A moment hierarchy for spins 1 on a tetrahedron inside an eight-membered ring

All 12 sites have spin s = 1. H = Σ J Sᵢ·Sⱼ over 26 bonds:
J = 2 on 1–2, 1–3, 1–4, 2–3, 2–4, 3–4
J = 1 on the path 5–6–…–12, 1–5, 1–6, 1–12, 2–6, 2–7, 2–8, 3–8, 3–9, 3–10, 4–10, 4–11, 4–12, 5–12
It has 531,441 states and 8 site symmetries. Enclose its ground-state energy E₀.

Bounds are rounded outwards (lower ones down, upper ones up). Gaps and percentages come from the printed bounds.

Luttinger–Tisza. As a matrix, J + diag(μ) ⪰ 0 for μ = 2.87 on {1,2,3,4}, 1.72 on {5,7,9,11} and 2.43 on {6,8,10,12}. Then H + ½Σ μSᵢ² is a sum of squares, and E₀ ≥ −½Σ μ s(s+1) = −½(4×2.87×2 + 4×1.72×2 + 4×2.43×2) ≥ −28.080. With s² instead, unentangled states have ⟨H⟩ ≥ −14.040.

Or split H into solvable pieces and their symmetry images, and add up the minima. S(A) sums the spins on the sites A:
  0.5 S₆·S(1,2,5,7) ≥ −0.5×1×(4 + 1) = −2.5; likewise S₈·S(2,3,7,9), S₁₀·S(3,4,9,11) and S₁₂·S(1,4,5,11)
  S(1,2,3,4)² ≥ 0
  0.25 S(1,5,6)² ≥ 0 [8 images]
Pairs in several pieces get their full J: 2×0.5 = 1 on 1–5, 1–6, 5–6 (and pairs equivalent by symmetry). Subtract the squares' s(s+1) terms, 10×2 = 20. So E₀ ≥ −4×2.5 − 20 = −30.

From above, couple spins of sizes a and b to c (a ⊗ b → c), step by step. In a coupled state Sᵢ acts as gᵢS(A) (projection theorem), with g = 1 at first. Joining A to B adds the energy K times the product S(A)·S(B), where K = Σ J gᵢgⱼ over the bonds between them:
  Align S(6,12) to 2: g = 1/2.
  Align S(7,9) to 2: g = 1/2.
  S₅ with S(6,12), 1 ⊗ 2 → 1: product (2 − 2 − 6)/2 = −3, K = 2×1×(1/2) = 1, energy −3; g scales by (2 − 3)/2 = −1/2 and 3/2.
  S₁ with S₃, 1 ⊗ 1 → 0: product (0 − 2 − 2)/2 = −2, K = 2, energy −4.
  S(7,9) with S₈, 2 ⊗ 1 → 1: product (2 − 6 − 2)/2 = −3, K = 2×1×(1/2) = 1, energy −3; g scales by (6 − 3)/2 = 3/2 and −1/2.
  S(7,8,9) with S₁₁, 1 ⊗ 1 → 2: product (6 − 2 − 2)/2 = 1, K = 0, energy 0; g scales by 1/2 and 1/2.
  S(5,6,12) with S₁₀, 1 ⊗ 1 → 2: product (6 − 2 − 2)/2 = 1, K = 0, energy 0; g scales by 1/2 and 1/2.
  S₂ with S₄, 1 ⊗ 1 → 0: product (0 − 2 − 2)/2 = −2, K = 2, energy −4.
  S(5,6,10,12) with S(7,8,9,11), 2 ⊗ 2 → 0: product (0 − 6 − 6)/2 = −6, K = 1×(3/8)×(3/8) + 2×1×(3/8)×(1/2) + 1×(1/2)×(1/2) = 49/64, energy −147/32.
So E₀ ≤ −2×3 − 2×4 − 147/32 = −595/32, with S = 0.

Matrix-product states of spin 0 keeping 10, 30, 100 and 141 multiplets (1 s) certify E₀ ≤ −20.338, −20.413, −20.428 and −20.428. From below, minimize ⟨H⟩ over moments that obey ⟨O†O⟩ ≥ 0 for O in a growing span of operators, and two commutator conditions that any ground state meets. Quadratics are Sᵢ·Sⱼ, Sᵢ×Sⱼ and the symmetric traceless tensors SᵢᵃSⱼᵇ (also with i = j). Gaps are relative to the best trial energy, −20.428:
  the identity and the 12 spins, which is Luttinger–Tisza with the best μ (13 moments, <0.1 s): E₀ ≥ −27.970, gap 37%
  + quadratics on the 26 bonds (163 moments, <0.1 s): E₀ ≥ −21.934, gap 7.4%
  + quadratics on 54 pairs within distance 2 (320 moments, 0.2 s): E₀ ≥ −21.637, gap 5.9%
  + quadratics on all 66 pairs (330 moments, 0.2 s): E₀ ≥ −21.543, gap 5.5%
  + ⟨[H, Sᵢ·Sⱼ×Sₖ]⟩ = 0 (330 moments, 0.2 s): E₀ ≥ −21.486, gap 5.2%
  + ⟨[O†, [H, O]]⟩ ≥ 0 (330 moments, 0.7 s): E₀ ≥ −21.381, gap 4.7%
  + Sᵢ(Sⱼ·Sₖ) and Sᵢ·Sⱼ×Sₖ on connected sites (2529 moments, 6 s): E₀ ≥ −20.863, gap 2.1%
So −1.7386 ≤ E₀/12 ≤ −1.7023. Entanglement gains at least −14.04 + 20.428 = 6.388, and the enclosure's width, 0.435, is 6.8% of that.

The quadratics gain 6.427 in reaching −21.543. That bound falls to −22.212 (10% of the gain lost) without Sᵢ·Sⱼ, falls to −25.257 (58% of the gain lost) without Sᵢ×Sⱼ and falls to −21.578 (under 1% of the gain lost) without the tensors.

Uncertified mean ⟨Sᵢ·Sⱼ⟩ in the last relaxation (trial state in brackets), for 50 of the 66 pairs:
  distance 1: −0.290 (−0.622) on 4 pairs like 1–2, −1.171 (−0.548) on 2 pairs like 1–3, −0.239 (−0.388) on 4 pairs like 1–5, −0.386 (−0.209) on 8 pairs like 1–6, −1.226 (−1.254) on 8 pairs like 5–6
  distance 2: 0.137 (0.165) on 8 pairs like 1–7, 0.203 (0.106) on 8 pairs like 1–8
  distance 3: −0.719 (−0.771) on 8 pairs like 5–8
The pieces' gap of 47% arises as the trial state's unrounded correlations give 0.5 S₆·S(1,2,5,7) ≈ −1.5 against −2.5, S(1,2,3,4)² ≈ 0.83 against 0 and 0.25 S(1,5,6)² ≈ 0.57 against 0.

With ⟨H⟩ at most the trial energy, quadratics and commutators certify that in any ground state ⟨Sᵢ·Sⱼ⟩, averaged over the 8 pairs like 1–6, is in [−0.801, −0.014], out of [−2, 1]. Likewise S(S+1) ≤ 5, so the total spin is at most 1.